Bounds on the charge gap of an acyclic C₁₀H₁₂ non-Kekulé diradical in the Hubbard model

The molecule is C₁₀H₁₂, with the SMILES [CH2]C(=C)C(=CC=C)C([CH2])=C. Its 10 carbons, numbered in that order, have one π orbital each, and the nine bonds are 1–2–3, 4–5–6–7, 8–9, 2–4, 4–8 and 8–10. The Hamiltonian is H = −t Σ hᵢⱼ + U Σ nᵢ↑nᵢ↓, where hᵢⱼ = Σσ (c†ᵢσ cⱼσ + h.c.) hops along a bond. Here t = 1 and U = 2, so energies are in units of t.

E(N) is the lowest energy of this finite lattice model with N π electrons and any spin. We bound Δ = E(11) + E(9) − 2E(10), the model's ionization energy less its electron affinity.

Bounds are rounded outwards (lower ones down, upper ones up). Differences and percentages come from the printed numbers.

The Hückel levels are ±2.189, ±1.414 (twice), ±0.457 and 0 (twice), so 10 free electrons leave an open shell, with two in the two orbitals at 0. The graph is bipartite, so particle–hole symmetry gives E(11) = E(9) + 2.

energy | N = 9 | N = 10 | N = 11 | second difference
free electrons | −10.948 | −10.948 | −10.948 | 0.000
least interaction energy | 0 | 0 | 2 | 2
best determinant found (upper bounds) | −7.299 | −6.745 | −5.299 | 0.892
Lanczos vector (upper bounds) | −7.758 | −7.268 | −5.758 | 1.020

The Lanczos vectors have spins 1/2, 1 and 1/2. To prove Δ > 0, lower bounds on E(9) and E(11) must add up to more than 2×(−7.268) = −14.536. For each N we minimize ⟨H⟩ over moments for which ⟨A†B⟩ is a positive semidefinite matrix and ⟨A†(Σnᵢ − N)⟩ = 0, averaging over the eight permutations of the atoms that preserve H, and verify the dual solution in interval arithmetic. For N = 9 and 11 every multiplet has a member with total Sᶻ = ½, so that is fixed too. Rung 0 draws A and B from 1, cᵢσ, nᵢ, nᵢ↑nᵢ↓, cᵢ↑cᵢ↓ and the spins Sᵢ, and each later rung adds a family, all together with adjoints, spin-rotated images and i ↔ j.

rung | added | most moments | seconds | E(9) ≥ | E(10) ≥ | E(11) ≥ | Δ ≥ | Δ ≤
0 | – | 256 | 0.5 | −10.949 | −10.949 | −8.949 | −5.362 | 8.382
1 | nᵢ↓cᵢ↑ on the 10 atoms | 364 | 0.6 | −8.485 | −7.846 | −6.485 | −0.434 | 2.176
2 | Sᶻᵢcⱼ↑ + S⁻ᵢcⱼ↓ on the 9 bonds | 676 | 2.0 | −8.135 | −7.488 | −6.135 | 0.266 | 1.460
3 | Sᶻᵢcₖ↑ + S⁻ᵢcₖ↓ on the 11 pairs i, k two bonds apart | 1241 | 6.2 | −7.991 | −7.344 | −5.991 | 0.554 | 1.172
4 | c†c and cc on all 45 pairs (the D, Q and G conditions) | 2829 | 97 | −7.911 | −7.322 | −5.911 | 0.714 | 1.128
5 | c†ⱼ↓cᵢ↑cᵢ↓ on the 9 bonds | 3297 | 107 | −7.888 | −7.316 | −5.888 | 0.760 | 1.116
6 | nᵢcⱼ↑ on the 9 bonds | 3897 | 130 | −7.874 | −7.308 | −5.874 | 0.788 | 1.100

Rung 2 is the first to prove Δ > 0. By the last, 10 electrons are favoured over both 9 and 11 for every chemical potential between −7.268 + 7.874 = 0.606 and −5.874 + 7.268 = 1.394. The last brackets on the three energies are 0.116, 0.040 and 0.116 wide, which makes that on Δ 0.312 wide, or 31% of the trial states' |Δ|.

Rung 4 gives these bounds when it is told less about the sector.

rung 4 with | E(9) ≥ | E(10) ≥ | E(11) ≥ | Δ ≥ | Δ ≤
no condition on Sᶻ | −7.926 | −7.322 | −5.926 | 0.684 | 1.128
only ⟨Σnᵢ⟩ = N | −7.927 | −7.322 | −5.927 | 0.682 | 1.128

These are some of the last rung's uncertified moments, with the symmetry-averaged trial states' in brackets.

moment | N = 9 | N = 10 | N = 11
⟨n₁⟩ | 0.857 (0.813) | 1.000 (1.000) | 1.143 (1.187)
⟨n₂⟩ | 0.920 (0.925) | 1.000 (1.000) | 1.080 (1.075)
⟨n₄⟩ | 0.937 (0.990) | 1.000 (1.000) | 1.063 (1.010)
⟨n₅⟩ | 0.905 (0.950) | 1.000 (1.000) | 1.095 (1.050)
⟨n₆⟩ | 0.959 (0.988) | 1.000 (1.000) | 1.041 (1.012)
⟨n₇⟩ | 0.931 (0.971) | 1.000 (1.000) | 1.069 (1.029)
Σ⟨nᵢ↑nᵢ↓⟩ | 1.081 (1.215) | 1.417 (1.449) | 2.081 (2.215)

For other values of U rung 3 gives:

U | E(9) | E(10) | E(11) | Δ ≥ | trial Δ | Δ ≤
1 | [−9.229, −9.155] | [−8.936, −8.907] | [−8.229, −8.155] | 0.356 | 0.504 | 0.562
4 | [−6.424, −6.047] | [−5.149, −5.012] | [−2.424, −2.047] | 1.176 | 1.930 | 2.204
8 | [−4.917, −4.432] | [−2.997, −2.882] | [3.083, 3.568] | 3.930 | 4.900 | 5.130
16 | [−3.870, −3.363] | [−1.552, −1.503] | [12.130, 12.637] | 11.266 | 12.280 | 12.378